Four particles on a line with contact forces, of masses 1, 3, 1 and 3

In the 1D continuum (ħ = 1), four particles with masses 1, 3, 1 and 3 have
H = p₁²/2 + p₂²/6 + p₃²/2 + p₄²/6 + δ(x₁₂) − 3δ(x₁₃) − δ(x₁₄) − 6δ(x₂₃) − 4δ(x₂₄) − 4δ(x₃₄).
E is the bottom of the spectrum at zero total momentum, with no exchange symmetry imposed. Here xᵢⱼ = xᵢ − xⱼ.

Final and intermediate bounds are rounded outwards (lower ones down, upper ones up). Percentage gaps come from the printed bounds.

1. Pairs. If the momentum k is conjugate to a separation x, the lowest level of ak² − gδ(x) is −g²/(4a). A sum of such terms is at least the sum of their minima, and repulsions can be dropped. If each particle splits its kinetic energy equally among its attractive pairs, they get a = 5/12, 11/36, 1/4, 5/36, 2/9, and E ≥ −(9/(5/12) + 1/(11/36) + 36/(1/4) + 16/(5/36) + 16/(2/9))/4 = −4896/55 ≥ −89.02.

2. Local energy. The kinks of ψ = exp(−(3/4)(−|x₁₂| + 2|x₁₃| + |x₁₄| + 6|x₂₃| + 8|x₂₄| + 4|x₃₄|)) cancel every δ. With the particles in a given order, ψ decays along each gap at a rate that sums the coefficients across it. Let Q = Σ (change of rate at a particle)²/(its mass). With rates in units of 3/4, Hψ/ψ = −(9/32)Q. Up to symmetry the orders are
1234: rates 2, 17, 13; Q = 2² + 15²/3 + 4² + 13²/3 = 454/3
1243: rates 2, 17, 12; Q = 2² + 15²/3 + 5²/3 + 12² = 694/3
1324: rates 2, 10, 13; Q = 2² + 8² + 3²/3 + 13²/3 = 382/3
1342: rates 2, 10, 13; Q = 2² + 8² + 3²/3 + 13²/3 = 382/3
1423: rates 2, 13, 12; Q = 2² + 11²/3 + 1²/3 + 12² = 566/3
1432: rates 2, 13, 13; Q = 2² + 11²/3 + 13²/3 = 302/3
2134: rates 13, 17, 13; Q = 13²/3 + 4² + 4² + 13²/3 = 434/3
2143: rates 13, 17, 12; Q = 13²/3 + 4² + 5²/3 + 12² = 674/3
2314: rates 13, 13, 13; Q = 13²/3 + 13²/3 = 338/3
2413: rates 13, 10, 12; Q = 13²/3 + 3²/3 + 2² + 12² = 622/3
3124: rates 12, 10, 13; Q = 12² + 2² + 3²/3 + 13²/3 = 622/3
3214: rates 12, 13, 13; Q = 12² + 1²/3 + 13²/3 = 602/3
By Barta's inequality the worst order, 1243, gives E ≥ −(9/32)·(694/3) = −1041/16 ≥ −65.07.

3. The same ψ as a trial state. An order's weight is its relative multiplicity (1 unless marked) over the product of its rates:
Σ weights = 1/442 + 1/408 + 1/260 + 1/260 + 1/312 + 1/338 + 1/2873 + 1/2652 + 1/2197 + 1/1560 + 1/1560 + 1/2028 ≤ 0.021525,
Σ weights·Q = (454/3)/442 + (694/3)/408 + (382/3)/260 + (382/3)/260 + (566/3)/312 + (302/3)/338 + (434/3)/2873 + (674/3)/2652 + (338/3)/2197 + (622/3)/1560 + (622/3)/1560 + (602/3)/2028 ≥ 3.3425,
so E ≤ −(9/32)·3.3425/0.021525 = −14325/328 ≤ −43.67.

Result: −65.07 ≤ E ≤ −43.67. Relative to the trial state's total binding, 43.67, the gaps are 104% (equal shares) and 49.0% (local energy). Orders equivalent to 1243 hold 11.4% of ψ², and those equivalent to 1324, with the joint largest weight, hold 17.9%.

The same argument bounds each pair of fragments. Their largest Q (0 for one without attraction) add up to one of these values, each shown for one split:
234 and 1: 14²/3 + 4²/3 + 10² = 512/3
134 and 2: 3² + 3²/3 + 6² = 48
124 and 3: 9²/3 + 9²/3 = 54
123 and 4: 1² + 7²/3 + 8² = 244/3
34 and 12: 4² + 4²/3 = 64/3
24 and 13: 8²/3 + 8²/3 + 2² + 2² = 152/3
23 and 14: 6²/3 + 6² + 1² + 1²/3 = 148/3
So the break-up threshold is at least −(9/32)·(512/3) = −48, which is too low for −43.67 to prove binding.

Second case. Four particles with masses 3, 1, 3 and 1 have
H = p₁²/6 + p₂²/2 + p₃²/6 + p₄²/2 − 2δ(x₁₂) − 2δ(x₁₃) − 6δ(x₁₄) − 3δ(x₂₃) − 3δ(x₂₄) − 2δ(x₃₄).

1. Pairs. If each particle splits its kinetic energy equally among its pairs, they get a = 2/9, 1/9, 2/9, 2/9, 1/3, 2/9, and E ≥ −(2·4/(2/9) + 4/(1/9) + 36/(2/9) + 9/(2/9) + 9/(1/3))/4 = −603/8 ≥ −75.38.

2. Local energy. The kinks of ψ = exp(−(3/4)(2|x₁₂| + 4|x₁₃| + 6|x₁₄| + 3|x₂₃| + 2|x₂₄| + 2|x₃₄|)) cancel every δ. With rates in units of 3/4, Hψ/ψ = −(9/32)Q. Up to symmetry the orders are
1234: rates 12, 15, 10; Q = 12²/3 + 3² + 5²/3 + 10² = 496/3
1243: rates 12, 15, 9; Q = 12²/3 + 3² + 6² + 9²/3 = 120
1324: rates 12, 13, 10; Q = 12²/3 + 1²/3 + 3² + 10² = 472/3
1342: rates 12, 13, 7; Q = 12²/3 + 1²/3 + 6² + 7² = 400/3
1423: rates 12, 10, 9; Q = 12²/3 + 2² + 1² + 9²/3 = 80
1432: rates 12, 10, 7; Q = 12²/3 + 2² + 3²/3 + 7² = 104
2134: rates 7, 15, 10; Q = 7² + 8²/3 + 5²/3 + 10² = 536/3
2143: rates 7, 15, 9; Q = 7² + 8²/3 + 6² + 9²/3 = 400/3
2314: rates 7, 10, 10; Q = 7² + 3²/3 + 10² = 152
2413: rates 7, 13, 9; Q = 7² + 6² + 4²/3 + 9²/3 = 352/3
3124: rates 9, 13, 10; Q = 9²/3 + 4²/3 + 3² + 10² = 424/3
3214: rates 9, 10, 10; Q = 9²/3 + 1² + 10² = 128
By Barta's inequality the worst order, 2134, gives E ≥ −(9/32)·(536/3) = −50.25.

3. The same ψ as a trial state.
Σ weights = 1/1800 + 1/1620 + 1/1560 + 1/1092 + 1/1080 + 1/840 + 1/1050 + 1/945 + 1/700 + 1/819 + 1/1170 + 1/900 = 302/26325 ≤ 0.011472,
Σ weights·Q = (496/3)/1800 + 120/1620 + (472/3)/1560 + (400/3)/1092 + 80/1080 + 104/840 + (536/3)/1050 + (400/3)/945 + 152/700 + (352/3)/819 + (424/3)/1170 + 128/900 ≥ 1.5214,
so E ≤ −(9/32)·1.5214/0.011472 ≤ −37.29.

Result: −50.25 ≤ E ≤ −37.29. Relative to the trial state's total binding, 37.29, the gaps are 102% (equal shares) and 34.8% (local energy). Orders equivalent to 2134 hold 8.3% of ψ², and those equivalent to 2314, with the largest weight, hold 12.5%.

The same argument bounds each pair of fragments. Their largest Q add up to one of these values, each shown for one split:
234 and 1: 5² + 1²/3 + 4² = 124/3
134 and 2: 10²/3 + 2²/3 + 8² = 296/3
124 and 3: 8²/3 + 8² = 256/3
123 and 4: 5² + 2²/3 + 7²/3 = 128/3
34 and 12: 2²/3 + 2² + 2²/3 + 2² = 32/3
24 and 13: 2² + 2² + 4²/3 + 4²/3 = 56/3
23 and 14: 3² + 3²/3 + 6²/3 + 6² = 60
So the break-up threshold is at least −(9/32)·(296/3) = −27.75, and the cluster is bound by at least 9.54.

Third case. Four particles with masses 1, 1, 3 and 3 have
H = p₁²/2 + p₂²/2 + p₃²/6 + p₄²/6 − δ(x₁₂) − δ(x₁₃) − δ(x₁₄) + δ(x₂₃) − 2δ(x₂₄) − 4δ(x₃₄).

1. Pairs. If each particle splits its kinetic energy equally among its attractive pairs, they get a = 5/12, 1/4, 2/9, 11/36, 5/36, and E ≥ −(1/(5/12) + 1/(1/4) + 1/(2/9) + 4/(11/36) + 16/(5/36))/4 = −15311/440 ≥ −34.80.

2. Local energy. The kinks of ψ = exp(−(1/4)(2|x₁₂| + 3|x₁₃| + 3|x₁₄| − 3|x₂₃| + 6|x₂₄| + 24|x₃₄|)) cancel every δ. With rates in units of 1/4, Hψ/ψ = −(1/32)Q. Up to symmetry the orders are
1234: rates 8, 9, 33; Q = 8² + 1² + 24²/3 + 33²/3 = 620
1243: rates 8, 9, 24; Q = 8² + 1² + 15²/3 + 24²/3 = 332
1324: rates 8, 26, 33; Q = 8² + 18²/3 + 7² + 33²/3 = 584
1342: rates 8, 26, 5; Q = 8² + 18²/3 + 21²/3 + 5² = 344
1423: rates 8, 35, 24; Q = 8² + 27²/3 + 11² + 24²/3 = 620
1432: rates 8, 35, 5; Q = 8² + 27²/3 + 30²/3 + 5² = 632
2134: rates 5, 9, 33; Q = 5² + 4² + 24²/3 + 33²/3 = 596
2143: rates 5, 9, 24; Q = 5² + 4² + 15²/3 + 24²/3 = 308
2314: rates 5, 35, 33; Q = 5² + 30²/3 + 2² + 33²/3 = 692
2413: rates 5, 26, 24; Q = 5² + 21²/3 + 2² + 24²/3 = 368
3124: rates 24, 26, 33; Q = 24²/3 + 2² + 7² + 33²/3 = 608
3214: rates 24, 35, 33; Q = 24²/3 + 11² + 2² + 33²/3 = 680
By Barta's inequality the worst order, 2314, gives E ≥ −(1/32)·692 = −173/8 ≥ −21.63.

3. The same ψ as a trial state.
Σ weights = 1/2376 + 1/1728 + 1/6864 + 1/1040 + 1/6720 + 1/1400 + 1/1485 + 1/1080 + 1/5775 + 1/3120 + 1/20592 + 1/27720 ≤ 0.0051476,
Σ weights·Q = 620/2376 + 332/1728 + 584/6864 + 344/1040 + 620/6720 + 632/1400 + 596/1485 + 308/1080 + 692/5775 + 368/3120 + 608/20592 + 680/27720 ≥ 2.3909,
so E ≤ −(1/32)·2.3909/0.0051476 ≤ −14.51.

Result: −21.63 ≤ E ≤ −14.51. Relative to the trial state's total binding, 14.51, the gaps are 140% (equal shares) and 49.1% (local energy). Orders equivalent to 2314 hold 3.4% of ψ², and those equivalent to 1342, with the largest weight, hold 18.7%.

The same argument bounds each pair of fragments. Their largest Q (0 for one without attraction) add up to one of these values, each shown for one split:
234 and 1: 3² + 27²/3 + 30²/3 = 552
134 and 2: 27²/3 + 27²/3 = 486
124 and 3: 5² + 3²/3 + 8² = 92
123 and 4: 5² + 5² = 50
34 and 12: 24²/3 + 24²/3 + 2² + 2² = 392
24 and 13: 6² + 6²/3 + 3² + 3²/3 = 60
23 and 14: 3² + 3²/3 = 12
So the break-up threshold is at least −(1/32)·552 = −17.25, which is too low for −14.51 to prove binding.